16 particles with the Riesz repulsion 1/r⁹ in a periodic 3D cell

16 identical classical particles lie in a periodic cell of volume 16, which is a 2 : 2 : 1 box. They and their images interact by v(r) = 1/r⁹. Enclose e₀, the least value of the energy per particle e.

Bounds, including the one on the difference from the infinite crystal, are rounded outwards (lower ones down, upper ones up). Gaps come from the printed bounds.

The edges are 3.175, 3.175, 1.587, and the wave exp(2πik·x) with indices (n₁ n₂ n₃) has k² = q/10.079, where q = n₁² + n₂² + 4n₃². Take Ewald's split v = s + w with s = ∫ exp(−τr²) τ^(7/2) dτ/Γ(9/2) over τ > π, and let a hat denote the Fourier transform. Then e = b + ½ Σ s(r) + ½ Σ m ŵ(k). The first sum is over a particle's partners and images, averaged over particles, and the second over k ≠ 0, with m = |Σ exp(2πik·x)|²/256. The constant is b = [ŵ(0) − w(0)]/2 = 0.8246272. Both sums are nonnegative, so e₀ ≥ 0.82.

A Bravais lattice fits if its reciprocal basis has integer indices with determinant ±16. The best found are:
basis | q | first three r (partners) | ½ Σ s | ½ Σ m ŵ | e, at most
(2 2 1) (2 −2 1) (2 2 −1) | 12, 12, 12 | 1.122 (12), 1.587 (6), 1.944 (24) | 1.154477 | 0.229287 | 2.208392
(1 3 0) (2 −2 −1) (2 −2 1) | 10, 12, 12 | 1.012 (4), 1.122 (2), 1.255 (4) | 1.606 | 0.257 | 2.688
(2 −1 −1) (3 2 0) (3 −1 1) | 9, 13, 14 | 0.997 (2), 1.069 (2), 1.073 (2) | 1.632 | 0.271 | 2.728
(1 −2 −1) (2 −2 1) (2 2 −1) | 9, 12, 12 | 1.012 (4), 1.122 (4), 1.286 (4) | 1.7065 | 0.2776 | 2.809
None of 304 numerical descents beats the first.

Following Delsarte and Yudin, move a function g(x) = Σ g_k cos(2πk·x)/16 from the first sum to the second. Both stay nonnegative if g lies below s summed over images and g_k ≥ −ŵ(k), and the bound rises by [g₀ − g(0)]/2. Linear programs find g, and Taylor bounds on boxes prove the inequality. Gaps are relative to the 1.38 between b and the upper bound. Unused waves have g_k = 0, so their ½ Σ m ŵ is dropped, which is listed for the best trial on the same scale. The relaxed (dual) optimum can give an unused wave an impossible m ≤ −0.002, and the first with k² < 5.5 is named.
q up to | waves | lower bound | gap | dropped | violated | seconds
2 | 8 | 0.92 | 93% | 17% | m(0 0 1) = −0.88 | 0.2
6 | 38 | 1.794 | 30% | 17% | m(2 0 1) = −0.0049 | 0.4
12 | 86 | 2.025 | 13% | 2.6% | m(3 2 1) = −0.070 | 0.5
24 | 256 | 2.208073 | 0.023% | under 0.1% | – | 0.5 (second of two passes)
36 | 454 | 2.208375 | 0.0012% | under 0.1% | – | 0.6 (second of two passes)
So 2.208375 ≤ e₀ ≤ 2.208392. The smallest gaps also reflect the solver's tolerance, which tightens from row to row.

Some waves of the best certificate, with m averaged over those related by symmetry (uncertified; 0 means zero within the solvers' tolerance):
indices | number | q | k | ŵ | ŵ + g_k | m, relaxed | m, trial
(1 0 0) | 4 | 1 | 0.315 | 3.17 | 8.08 | 0 | 0
(1 1 0) | 4 | 2 | 0.445 | 2.08 | 5.37 | 0 | 0
(0 0 1) | 2 | 4 | 0.630 | 0.935 | 2.10 | 0 | 0
(1 0 1) | 8 | 5 | 0.704 | 0.635 | 1.13 | 0 | 0
(2 1 0) | 8 | 5 | 0.704 | 0.635 | 1.33 | 0 | 0
(1 1 1) | 8 | 6 | 0.772 | 0.434 | 0.605 | 0 | 0
(2 0 1) | 8 | 8 | 0.891 | 0.206 | 0.023 | 0 | 0
(2 2 0) | 4 | 8 | 0.891 | 0.206 | 0.12 | 0 | 0
(2 1 1) | 16 | 9 | 0.945 | 0.143 | 0.00034 | 0 | 0
(3 0 0) | 4 | 9 | 0.945 | 0.143 | 0.044 | 0 | 0
(3 1 0) | 8 | 10 | 0.996 | 0.0993 | 0.00051 | 0 | 0
(2 2 1) | 8 | 12 | 1.091 | 0.0484 | 0 | 1 | 1
(3 0 1) | 8 | 13 | 1.136 | 0.0339 | 9.8×10⁻⁵ | 0 | 0
(3 2 0) | 8 | 13 | 1.136 | 0.0339 | 0.00023 | 0 | 0
(3 1 1) | 16 | 14 | 1.179 | 0.0238 | 8.1×10⁻⁵ | 0 | 0
(0 0 2) | 2 | 16 | 1.260 | 0.0118 | 0 | 1 | 1
(4 0 0) | 4 | 16 | 1.260 | 0.0118 | 0 | 1 | 1
(1 0 2) | 8 | 17 | 1.299 | 0.00832 | 0.00027 | 0 | 0
(3 2 1) | 16 | 17 | 1.299 | 0.00832 | 0.040 | 0 | 0
(4 1 0) | 8 | 17 | 1.299 | 0.00832 | 0.00086 | 0 | 0

The infinite fcc crystal has e = 2.2083911. The trial matches that, and nothing in this cell is more than 1.7×10⁻⁵ lower.